Testing six moments of four fermion modes

The c are fermion operators, and n = c†c. Does any state have these means?
  (a) ⟨n₁n₃⟩ = 0.04, ⟨n₂n₃⟩ = 0.36, ⟨n₂n₄⟩ = 0.04, ⟨n₂c†₃c₄⟩ = 0.12, ⟨n₃c†₁c₂⟩ = −0.12, ⟨c†₁c†₃c₄c₂⟩ = −0.04
  (b) ⟨n₁n₃⟩ = 0.2, ⟨n₂n₃⟩ = 0.1, ⟨n₂n₄⟩ = 0.4, ⟨n₂c†₃c₄⟩ = −0.2, ⟨n₃c†₁c₂⟩ = 0, ⟨c†₁c†₃c₄c₂⟩ = −0.2
  (c) ⟨n₁n₃⟩ = 0.5, ⟨n₂n₃⟩ = 0.5, ⟨n₂n₄⟩ = 0.2, ⟨n₂c†₃c₄⟩ = 0.1, ⟨n₃c†₁c₂⟩ = 0.2, ⟨c†₁c†₃c₄c₂⟩ = −0.3
  (d) ⟨n₁n₃⟩ = 0.2, ⟨n₂n₃⟩ = 0.2, ⟨n₂n₄⟩ = 0.05, ⟨n₂c†₃c₄⟩ = 0.1, ⟨n₃c†₁c₂⟩ = −0.2, ⟨c†₁c†₃c₄c₂⟩ = −0.1

(a) For A = x₁·c₃c₁ + x₂·c₃c₂ + x₃·c₄c₂ with real x, every state has ⟨A†A⟩ = xᵀMx ≥ 0 (the D condition). Here Mᵢⱼ is the real part of ⟨Oᵢ†Oⱼ⟩, for the operators O in A. The given means are real, so the adjoint of each operator has the same mean:
  M₁₁ = ⟨n₁n₃⟩; M₁₂ = ⟨n₃c†₁c₂⟩; M₁₃ = ⟨c†₁c†₃c₄c₂⟩
  M₂₂ = ⟨n₂n₃⟩; M₂₃ = ⟨n₂c†₃c₄⟩
  M₃₃ = ⟨n₂n₄⟩
With the given numbers, M = [[0.04, −0.12, −0.04], [−0.12, 0.36, 0.12], [−0.04, 0.12, 0.04]]. No principal 2 × 2 minor is negative. Completing squares,
  25xᵀMx = (x₁ − 3x₂ − x₃)².

No square has a negative coefficient, which proves nothing by itself. But the means are those of −2|1100⟩ − |1010⟩ + 3|1001⟩ + 3|0110⟩ + |0101⟩ − |0011⟩ (created in the order of the modes), of squared norm 25.

(b) With the given numbers, M = [[0.2, 0, −0.2], [0, 0.1, −0.2], [−0.2, −0.2, 0.4]]. Completing squares,
  10xᵀMx = 2(x₁ − x₃)² + (x₂ − 2x₃)² − 2x₃².

The squared forms are independent, so a negative coefficient makes xᵀMx negative for some x, and no state has these means. For example, A = c₃c₁ + c₃c₂ + c₄c₂ demands ⟨n₁n₃⟩ + ⟨n₂n₃⟩ + ⟨n₂n₄⟩ + 2⟨n₂c†₃c₄⟩ + 2⟨n₃c†₁c₂⟩ + 2⟨c†₁c†₃c₄c₂⟩ ≥ 0, but 0.2 + 0.1 + 0.4 + 2·(−0.2) + 2·(−0.2) = −0.1.

(c) With the given numbers, M = [[0.5, 0.2, −0.3], [0.2, 0.5, 0.1], [−0.3, 0.1, 0.2]]. Completing squares,
  10xᵀMx = (1/2)(−3x₁ + x₂ + 2x₃)² + (1/2)(x₁ + 7x₂)² − 20x₂².

No state has these means: A = c₃c₁ − c₃c₂ + 2c₄c₂ demands ⟨n₁n₃⟩ + ⟨n₂n₃⟩ + 4⟨n₂n₄⟩ − 4⟨n₂c†₃c₄⟩ − 2⟨n₃c†₁c₂⟩ + 4⟨c†₁c†₃c₄c₂⟩ ≥ 0, but 0.5 + 0.5 + 4·0.2 − 4·0.1 − 2·0.2 + 4·(−0.3) = −0.2.

(d) With the given numbers, M = [[0.2, −0.2, −0.1], [−0.2, 0.2, 0.1], [−0.1, 0.1, 0.05]]. Completing squares,
  20xᵀMx = (−2x₁ + 2x₂ + x₃)².

The means pass, and are those of 3|1100⟩ + 2|1010⟩ − |1001⟩ − 2|0110⟩ − |0101⟩ + |0011⟩, of squared norm 20.